From DQ towards DQG, one inequality at a time: KOH with O–H at 1.9 Å, (6e, 7o)

The model geometry is linear, with these bond lengths in Å: K–O 2.18; O–H 0.96. From there O–H is set to 1.9 Å, the pieces moving rigidly. H is the Coulomb Hamiltonian of 6 electrons in the 7 natural orbitals of a ¹A₁ CASSCF/def2-TZVP solution, with 11 inner orbitals (7 a₁, 2 b₁, 2 b₂) kept full. This finite model is defined by its integrals in double precision, and its lower bounds say nothing about the continuum.

Orbitals (C2v labels; main atomic weights; outer means beyond the valence shells):
1 (b₁), 2 (b₂): O 2pπ
3 (a₁): σ(O–H); O 2p 51%, H 1s 47%
4 (a₁): σ*(O–H); H 1s 51%, O 2p 48%
5 (b₁), 6 (b₂): outer O pπ
7 (a₁): outer O pσ

The determinant Φ with occupations |2220000⟩ lies at −674.4181 hartree. E is H's lowest singlet eigenvalue, in millihartree (mEh) from there, and −E will be called the correlation energy. Starting from the DQ lower bound, how much does each short violated inequality of type G buy?

Energy bounds are rounded outwards (lower ones down, upper ones up). The gaps and percentages that follow come from the printed numbers.

⟨H⟩ is linear in the one- and two-electron density matrices (the moments), so its minimum under conditions that every state obeys is a lower bound, here certified in interval arithmetic. The minimizing moments are called the optimum. With annihilators a, occupations n = a†a and their total N, ⟨B†B⟩ ≥ 0 for any linear combination B of monomials aa (D), a†a† (Q) or a†a (G). The moments are spin-invariant, and obey the sum rules ⟨X(N − 6)⟩ = ⟨XS_z⟩ = 0 for X = 1 or a†a.

Full CI (142 ¹A₁ functions) gives a state Ψ with the leading weights |2220000⟩ 0.809, |2202000⟩ 0.158, |1120110⟩ 0.0069, |0220200⟩ 0.0042, |2020020⟩ 0.0042, |1211100⟩ 0.0030 and occupations 1.973, 1.973, 1.661, 0.335, 0.026, 0.026, 0.006. Ψ proves E ≤ −181.86 and is numerically exact, so a lower bound's gap to that is its own slack. DQ gives E ≥ −876.0, a gap of 382% of the correlation energy, and DQG gives E ≥ −190.44 (4.7%, in 0.3 s). Each step below finds a few monomials that expose a violation in the last optimum, imposes the condition on all their combinations (a small block of its matrix), and minimizes again. Progress is given as a share of the way from DQ to DQG. Moments are uncertified, and those of the DQ optimum include the occupations 1.624, 1.624, 1.386, 0.789, 0.244, 0.244, 0.089.

Step 1. The optimum violates G on orbitals 1 [O 2pπ], 3 [σ(O–H)], 4 [σ*(O–H)] and 5 [outer O pπ]. Take B₁ = a†₄↑a₃↑, B₂ = a†₃↓a₄↓ and B₃ = a†₁↑a₅↑.
rounded mean of | Ψ | DQ
B₁†B₁ = n₃↑(1−n₄↑) = n₃↑ − n₃↑n₄↑ | 0.829 | 0.604
B₂†B₂ = (1−n₃↓)n₄↓ = n₄↓ − n₃↓n₄↓ | 0.166 | 0.305
B₃†B₃ = (1−n₁↑)n₅↑ = n₅↑ − n₁↑n₅↑ | 0.013 | 0.122
B₁†B₂ = a†₃↑a₄↑a†₃↓a₄↓ = a†₃↑a†₃↓a₄↓a₄↑ | −0.366 | −0.293
B₁†B₃ = a†₃↑a₄↑a†₁↑a₅↑ = −a†₁↑a†₃↑a₅↑a₄↑ | 0.019 | 0.225
B₂†B₃ = a†₄↓a₃↓a†₁↑a₅↑ = −a†₁↑a†₄↓a₅↑a₃↓ | −0.011 | 0.102
For B = B₁ + B₂ − B₃, the last column gives ⟨B†B⟩ = 0.604 + 0.305 + 0.122 − 2×0.293 − 2×0.225 − 2×0.102 = −0.209, against 0.260 in Ψ. Then E ≥ −864.0, up by 12.0, and 1.8% of the way.

Step 2. The optimum violates G on orbitals 2 [O 2pπ], 3 [σ(O–H)], 4 [σ*(O–H)] and 6 [outer O pπ]. Take B₁ = a†₄↑a₂↓ and B₂ = a†₃↑a₆↓.
rounded mean of | Ψ | after step 1
B₁†B₁ = n₂↓(1−n₄↑) = n₂↓ − n₂↓n₄↑ | 0.823 | 0.430
B₂†B₂ = (1−n₃↑)n₆↓ = n₆↓ − n₃↑n₆↓ | 0.004 | 0.060
B₁†B₂ = a†₂↓a₄↑a†₃↑a₆↓ = a†₂↓a†₃↑a₆↓a₄↑ | −0.031 | −0.248
In the last column the cross term's size exceeds the Cauchy–Schwarz limit √(0.430×0.060) = 0.161. For B = B₁ + 2B₂, ⟨B†B⟩ = 0.430 + 4×0.060 − 4×0.248 = −0.322, against 0.715 in Ψ. Then E ≥ −856.7, up by 7.3, and 2.8% of the way.

Step 3. The optimum violates G on orbitals 1 [O 2pπ], 3 [σ(O–H)], 4 [σ*(O–H)] and 5 [outer O pπ]. Take B₁ = a†₄↓a₃↓, B₂ = a†₃↑a₄↑ and B₃ = a†₁↑a₅↑.
rounded mean of | Ψ | after step 2
B₁†B₁ = n₃↓(1−n₄↓) = n₃↓ − n₃↓n₄↓ | 0.829 | 0.572
B₂†B₂ = (1−n₃↑)n₄↑ = n₄↑ − n₃↑n₄↑ | 0.166 | 0.305
B₃†B₃ = (1−n₁↑)n₅↑ = n₅↑ − n₁↑n₅↑ | 0.013 | 0.117
B₁†B₂ = a†₃↓a₄↓a†₃↑a₄↑ = a†₃↑a†₃↓a₄↓a₄↑ | −0.366 | −0.214
B₁†B₃ = a†₃↓a₄↓a†₁↑a₅↑ = −a†₁↑a†₃↓a₅↑a₄↓ | 0.031 | 0.269
B₂†B₃ = a†₄↑a₃↑a†₁↑a₅↑ = −a†₁↑a†₄↑a₅↑a₃↑ | −0.017 | 0.104
For B = B₁ + B₂ − B₃, the last column gives ⟨B†B⟩ = 0.572 + 0.305 + 0.117 − 2×0.214 − 2×0.269 − 2×0.104 = −0.180, against 0.248 in Ψ. Then E ≥ −845.1, up by 11.6, and 4.5% of the way.

Step 4. The optimum violates G on orbitals 2 [O 2pπ], 3 [σ(O–H)], 4 [σ*(O–H)] and 6 [outer O pπ]. Take B₁ = a†₆↓a₂↓, B₂ = a†₃↓a₄↓ and B₃ = a†₂↑a₆↑.
rounded mean of | Ψ | after step 3
B₁†B₁ = n₂↓(1−n₆↓) = n₂↓ − n₂↓n₆↓ | 0.986 | 0.816
B₂†B₂ = (1−n₃↓)n₄↓ = n₄↓ − n₃↓n₄↓ | 0.166 | 0.275
B₃†B₃ = (1−n₂↑)n₆↑ = n₆↑ − n₂↑n₆↑ | 0.013 | 0.122
B₁†B₂ = a†₂↓a₆↓a†₃↓a₄↓ = −a†₂↓a†₃↓a₆↓a₄↓ | 0.019 | 0.212
B₁†B₃ = a†₂↓a₆↓a†₂↑a₆↑ = a†₂↑a†₂↓a₆↓a₆↑ | −0.073 | −0.292
B₂†B₃ = a†₄↓a₃↓a†₂↑a₆↑ = −a†₂↑a†₄↓a₆↑a₃↓ | −0.011 | 0.108
For B = B₁ − B₂ + 2B₃, the last column gives ⟨B†B⟩ = 0.816 + 0.275 + 4×0.122 − 2×0.212 − 4×0.292 − 4×0.108 = −0.445, against 0.918 in Ψ. Then E ≥ −835.5, up by 9.6, and 5.9% of the way.

Step 5. The optimum violates G on orbitals 1, 2 [O 2pπ], 3 [σ(O–H)], 4 [σ*(O–H)] and 5, 6 [outer O pπ]. Take B₁ = a†₅↓a₁↓, B₂ = a†₄↓a₃↓ and B₃ = a†₂↑a₆↑.
rounded mean of | Ψ | after step 4
B₁†B₁ = n₁↓(1−n₅↓) = n₁↓ − n₁↓n₅↓ | 0.986 | 0.743
B₂†B₂ = n₃↓(1−n₄↓) = n₃↓ − n₃↓n₄↓ | 0.829 | 0.501
B₃†B₃ = (1−n₂↑)n₆↑ = n₆↑ − n₂↑n₆↑ | 0.013 | 0.112
B₁†B₂ = a†₁↓a₅↓a†₄↓a₃↓ = −a†₁↓a†₄↓a₅↓a₃↓ | −0.017 | 0.044
B₁†B₃ = a†₁↓a₅↓a†₂↑a₆↑ = a†₁↓a†₂↑a₆↑a₅↓ | −0.052 | −0.284
B₂†B₃ = a†₃↓a₄↓a†₂↑a₆↑ = −a†₂↑a†₃↓a₆↑a₄↓ | 0.031 | 0.204
For B = B₁ − B₂ + 2B₃, the last column gives ⟨B†B⟩ = 0.743 + 0.501 + 4×0.112 − 2×0.044 − 4×0.284 − 4×0.204 = −0.348, against 1.569 in Ψ. Then E ≥ −821.8, up by 13.7, and 7.9% of the way.

Step 6. The optimum violates G on orbitals 2 [O 2pπ], 3 [σ(O–H)], 4 [σ*(O–H)] and 6 [outer O pπ]. Take B₁ = a†₃↑a₂↓, B₂ = a†₄↑a₆↓ and B₃ = a†₃↑a₆↓.
rounded mean of | Ψ | after step 5
B₁†B₁ = n₂↓(1−n₃↑) = n₂↓ − n₂↓n₃↑ | 0.165 | 0.154
B₂†B₂ = (1−n₄↑)n₆↓ = n₆↓ − n₄↑n₆↓ | 0.010 | 0.065
B₃†B₃ = (1−n₃↑)n₆↓ = n₆↓ − n₃↑n₆↓ | 0.004 | 0.063
B₁†B₂ = a†₂↓a₃↑a†₄↑a₆↓ = a†₂↓a†₄↑a₆↓a₃↑ | 0.011 | −0.102
B₁†B₃ = (1 − n₃↑)a†₂↓a₆↓ | 0.002 | 0.076
B₂†B₃ = −n₆↓a†₃↑a₄↑ | 0.000 | 0.034
For B = B₁ + B₂ − B₃, the last column gives ⟨B†B⟩ = 0.154 + 0.065 + 0.063 − 2×0.102 − 2×0.076 − 2×0.034 = −0.142, against 0.197 in Ψ. Then E ≥ −817.7, up by 4.1, and 8.5% of the way.

Step 7. The optimum violates G on orbitals 1, 2 [O 2pπ] and 5, 6 [outer O pπ]. Take B₁ = a†₅↓a₁↓, B₂ = a†₂↓a₆↓ and B₃ = a†₁↑a₅↑.
rounded mean of | Ψ | after step 6
B₁†B₁ = n₁↓(1−n₅↓) = n₁↓ − n₁↓n₅↓ | 0.986 | 0.739
B₂†B₂ = (1−n₂↓)n₆↓ = n₆↓ − n₂↓n₆↓ | 0.013 | 0.109
B₃†B₃ = (1−n₁↑)n₅↑ = n₅↑ − n₁↑n₅↑ | 0.013 | 0.095
B₁†B₂ = a†₁↓a₅↓a†₂↓a₆↓ = a†₁↓a†₂↓a₆↓a₅↓ | −0.040 | −0.215
B₁†B₃ = a†₁↓a₅↓a†₁↑a₅↑ = a†₁↑a†₁↓a₅↓a₅↑ | −0.073 | −0.203
B₂†B₃ = a†₆↓a₂↓a†₁↑a₅↑ = −a†₁↑a†₆↓a₅↑a₂↓ | 0.008 | −0.028
For B = B₁ + 2B₂ + 2B₃, the last column gives ⟨B†B⟩ = 0.739 + 4×0.109 + 4×0.095 − 4×0.215 − 4×0.203 − 8×0.028 = −0.341, against 0.702 in Ψ. Then E ≥ −815.6, up by 2.1, and 8.8% of the way.

Step 8. The optimum violates G on orbitals 1 [O 2pπ], 3 [σ(O–H)], 4 [σ*(O–H)] and 5 [outer O pπ]. Take B₁ = a†₃↑a₁↓, B₂ = a†₃↑a₅↓ and B₃ = a†₄↑a₅↓.
rounded mean of | Ψ | after step 7
B₁†B₁ = n₁↓(1−n₃↑) = n₁↓ − n₁↓n₃↑ | 0.165 | 0.113
B₂†B₂ = (1−n₃↑)n₅↓ = n₅↓ − n₃↑n₅↓ | 0.004 | 0.054
B₃†B₃ = (1−n₄↑)n₅↓ = n₅↓ − n₄↑n₅↓ | 0.010 | 0.038
B₁†B₂ = (1 − n₃↑)a†₁↓a₅↓ | 0.002 | 0.062
B₁†B₃ = a†₁↓a₃↑a†₄↑a₅↓ = a†₁↓a†₄↑a₅↓a₃↑ | 0.011 | −0.066
B₂†B₃ = −n₅↓a†₄↑a₃↑ | 0.000 | 0.037
For B = B₁ − B₂ + B₃, the last column gives ⟨B†B⟩ = 0.113 + 0.054 + 0.038 − 2×0.062 − 2×0.066 − 2×0.037 = −0.125, against 0.197 in Ψ. Then E ≥ −812.5, up by 3.1, and 9.3% of the way.

Step 9. The optimum violates G on orbitals 2 [O 2pπ], 3 [σ(O–H)], 4 [σ*(O–H)] and 6 [outer O pπ]. Take B₁ = a†₄↓a₃↓, B₂ = a†₃↑a₄↑ and B₃ = a†₂↑a₆↑.
rounded mean of | Ψ | after step 8
B₁†B₁ = n₃↓(1−n₄↓) = n₃↓ − n₃↓n₄↓ | 0.829 | 0.466
B₂†B₂ = (1−n₃↑)n₄↑ = n₄↑ − n₃↑n₄↑ | 0.166 | 0.289
B₃†B₃ = (1−n₂↑)n₆↑ = n₆↑ − n₂↑n₆↑ | 0.013 | 0.107
B₁†B₂ = a†₃↓a₄↓a†₃↑a₄↑ = a†₃↑a†₃↓a₄↓a₄↑ | −0.366 | −0.190
B₁†B₃ = a†₃↓a₄↓a†₂↑a₆↑ = −a†₂↑a†₃↓a₆↑a₄↓ | 0.031 | 0.142
B₂†B₃ = a†₄↑a₃↑a†₂↑a₆↑ = −a†₂↑a†₄↑a₆↑a₃↑ | −0.017 | 0.119
For B = B₁ + B₂ − 2B₃, the last column gives ⟨B†B⟩ = 0.466 + 0.289 + 4×0.107 − 2×0.190 − 4×0.142 − 4×0.119 = −0.241, against 0.259 in Ψ. Then E ≥ −810.3, up by 2.2, and 9.6% of the way.

Step 10. The optimum violates G on orbitals 1, 2 [O 2pπ], 3 [σ(O–H)], 4 [σ*(O–H)] and 5, 6 [outer O pπ]. Take B₁ = a†₆↓a₂↓, B₂ = a†₄↓a₃↓ and B₃ = a†₁↑a₅↑.
rounded mean of | Ψ | after step 9
B₁†B₁ = n₂↓(1−n₆↓) = n₂↓ − n₂↓n₆↓ | 0.986 | 0.749
B₂†B₂ = n₃↓(1−n₄↓) = n₃↓ − n₃↓n₄↓ | 0.829 | 0.447
B₃†B₃ = (1−n₁↑)n₅↑ = n₅↑ − n₁↑n₅↑ | 0.013 | 0.087
B₁†B₂ = a†₂↓a₆↓a†₄↓a₃↓ = −a†₂↓a†₄↓a₆↓a₃↓ | −0.017 | 0.075
B₁†B₃ = a†₂↓a₆↓a†₁↑a₅↑ = a†₁↑a†₂↓a₆↓a₅↑ | −0.052 | −0.212
B₂†B₃ = a†₃↓a₄↓a†₁↑a₅↑ = −a†₁↑a†₃↓a₅↑a₄↓ | 0.031 | 0.156
For B = B₁ − B₂ + 3B₃, the last column gives ⟨B†B⟩ = 0.749 + 0.447 + 9×0.087 − 2×0.075 − 6×0.212 − 6×0.156 = −0.379, against 1.468 in Ψ. Then E ≥ −805.3, up by 5.0, and 10% of the way.

Some later steps, taken in the same way:
step | type | the block's lowest eigenvalue | E ≥ | of the way | gap over −E
15 | G | −0.014 | −800.2 | 11% | 340%
20 | G | −0.013 | −797.4 | 11% | 338%
30 | G | −0.00068 | −795.7 | 12% | 338%
31 | G | −0.00024 | −795.7 | 12% | 338%

At step 10, withdrawing the block of step 1, 2, 3, 4, 5, 6, 7, 8, 9 or 10 would cost 6.5, under 0.1, 1.7, 13.6, 8.3, 5.4, 8.0, 5.3, 1.4 or 5.0 mEh. After step 31 the search finds nothing more to add. After step 31, the whole matrix still has an eigenvalue of −1.1 in G.